The ground-state spin of Fe₈ as a sulfide-bridged trigonal prism with both ends capped

Sites 1, 8 are Fe³⁺ (s = 5/2); sites 2…7 are Fe²⁺ (s = 2). H = Σ J Sᵢ·Sⱼ over 15 bonds (model values, cm⁻¹):
J = 250 on 1–2, 1–3, 1–4, 5–8, 6–8, 7–8
J = 150 on 2–3, 2–4, 3–4, 5–6, 5–7, 6–7
J = 100 on 2–5, 3–6, 4–7
Without diagonalizing, which total spin from 0 to 17 has the least energy E(S)? M is the total Sᶻ.

Bounds are rounded outwards (lower ones down, upper ones up). Differences and the percentage come from the printed bounds.

Lieb–Mattis fails on the loop 1–2–3–1, with its 3 antiferromagnetic bonds. A best collinear state turns 2, 3, 4, 8 down and frustrates 2–3, 2–4, 3–4, 5–6, 5–7, 6–7, for an energy −12300 + 2×3600 = −5100 and |M| = 0.

S(A) sums the spins on the sites A, and a ⊗ b → c gives the sizes of two spins and of their sum. In a coupled state Sᵢ acts as gᵢS(A) (projection theorem), with g = 1 at first. Joining A to B adds the energy K times the product S(A)·S(B), where K = Σ J gᵢgⱼ over the bonds between them:
  Align S(2,4) to 4: g = 1/2, inner bonds 150×4 = 600.
  Align S(5,7) to 4: g = 1/2, inner bonds 150×4 = 600.
  S(5,7) with S₆, 4 ⊗ 2 → 5: product (30 − 20 − 6)/2 = 2, K = 2×150×(1/2) = 150, energy 300; g scales by (20 + 2)/30 = 11/15 and 4/15.
  S(2,4) with S₃, 4 ⊗ 2 → 5: product (30 − 20 − 6)/2 = 2, K = 2×150×(1/2) = 150, energy 300; g scales by (20 + 2)/30 = 11/15 and 4/15.
  S₁ with S(2,3,4), 5/2 ⊗ 5 → 5/2: product (8.75 − 8.75 − 30)/2 = −15, K = 2×250×(11/30) + 250×(4/15) = 250, energy −3750; g scales by (8.75 − 15)/8.75 = −5/7 and 12/7.
  S(1,2,3,4) with S₈, 5/2 ⊗ 5/2 → 5: product (30 − 8.75 − 8.75)/2 = 6.25, K = 0, energy 0; g scales by 1/2 and 1/2.
  S(1,2,3,4,8) with S(5,6,7), 5 ⊗ 5 → 0: product (0 − 30 − 30)/2 = −30, K = 2×100×(11/35)×(11/30) + 100×(8/35)×(4/15) + 2×250×(11/30)×(1/2) + 250×(4/15)×(1/2) = 1079/7, energy −32370/7.
So min E ≤ 2×600 + 2×300 − 3750 − 32370/7 = −46020/7, with S = 0. A matrix-product state certifies E(0) ≤ −7246.1. Any sector with a lower bound above that is out.

Split H − 725M into solvable pieces, whose minima add up to a lower bound. M′ is a piece's own M:
  100 S₂·S₅ − 200M′ is least at 2 ⊗ 2 → 1: 100×(−5) − 200×1 = −700; likewise S₃·S₆ and S₄·S₇
  50 S(1,2,3)² − 200M′ is least at spin 3/2: 50×3.75 − 200×(3/2) = −112.5; likewise S(1,2,4)², S(1,3,4)², S(5,6,8)², S(5,7,8)² and S(6,7,8)²
  25 S(1,2,3,4)² − 125M′ is least at spin 3/2: 25×3.75 − 125×(3/2) = −93.75; likewise S(5,6,7,8)²
Bonds in several pieces get their full J: 2×100 + 50 = 250 on 1–2; 100 + 50 = 150 on 2–3 (and bonds equivalent by symmetry). The pieces' fields total 3×200 + 125 = 725 on every site. Subtract the squares' s(s+1) terms, 7562.5. The sum is −3×700 − 6×112.5 − 2×93.75 − 7562.5 = −10525, so at M = S, E(S) ≥ −10525 + 725S. That reaches −7246.1 at S ≈ 4.52, and excludes S ≥ 5.

A moment bound minimizes ⟨H⟩ requiring only ⟨O†O⟩ ≥ 0 for spin polynomials O of a given degree (at degree 3, scalars and vectors on connected sites), and that S² acts as S(S+1) in the moments used. Optimality adds two facts about a sector's lowest state: ⟨[H, Sᵢ·Sⱼ×Sₖ]⟩ = 0, and ⟨[O, [H, O]]⟩ ≥ 0 for O = Σ c Sᵢ·Sⱼ. Certified bounds on E(S) (costs are for S = 0), with a dash where one wasn't run:
S | multiplets | degree 1 (6 moments, <0.1 s) ≥ | degree 2 (59, <0.1 s) ≥ | + optimality (59, 0.1 s) ≥ | + degree 3 (305, 0.6 s) ≥ | trial ≤
0 | 1325 | −8145.9 | −7379.5 | −7348.8 | −7259.9 | −7246.1
1 | 3785 | −8041.7 | −7278.2 | −7247.7 | −7163.2 | −7121.2
2 | 5720 | −7833.4 | −7071.8 | – | – | –
3 | 6910 | −7520.9 | −6760.3 | – | – | –
4 | 7285 | −7104.2 | – | – | – | –
The spins not listed are already excluded.

Degree 1 removes S = 4; degree 2 removes S = 2 and 3; optimality removes none; degree 3 removes S = 1. E(0) is enclosed to 13.8 cm⁻¹ (0.19% of 7246.1). So the ground state has S = 0, as the collinear state suggests. The lowest level of another spin lies between −7163.2 + 7246.1 = 82.9 and −7121.2 + 7259.9 = 138.7 cm⁻¹ higher.

Uncertified, symmetrized ⟨Sᵢ·Sⱼ⟩ at S = 0 in the last relaxation (trial state in brackets), for one bond of each symmetry class: −4.23 (−4.25) on 1–2, 0.62 (0.66) on 2–3, −4.90 (−4.90) on 2–5.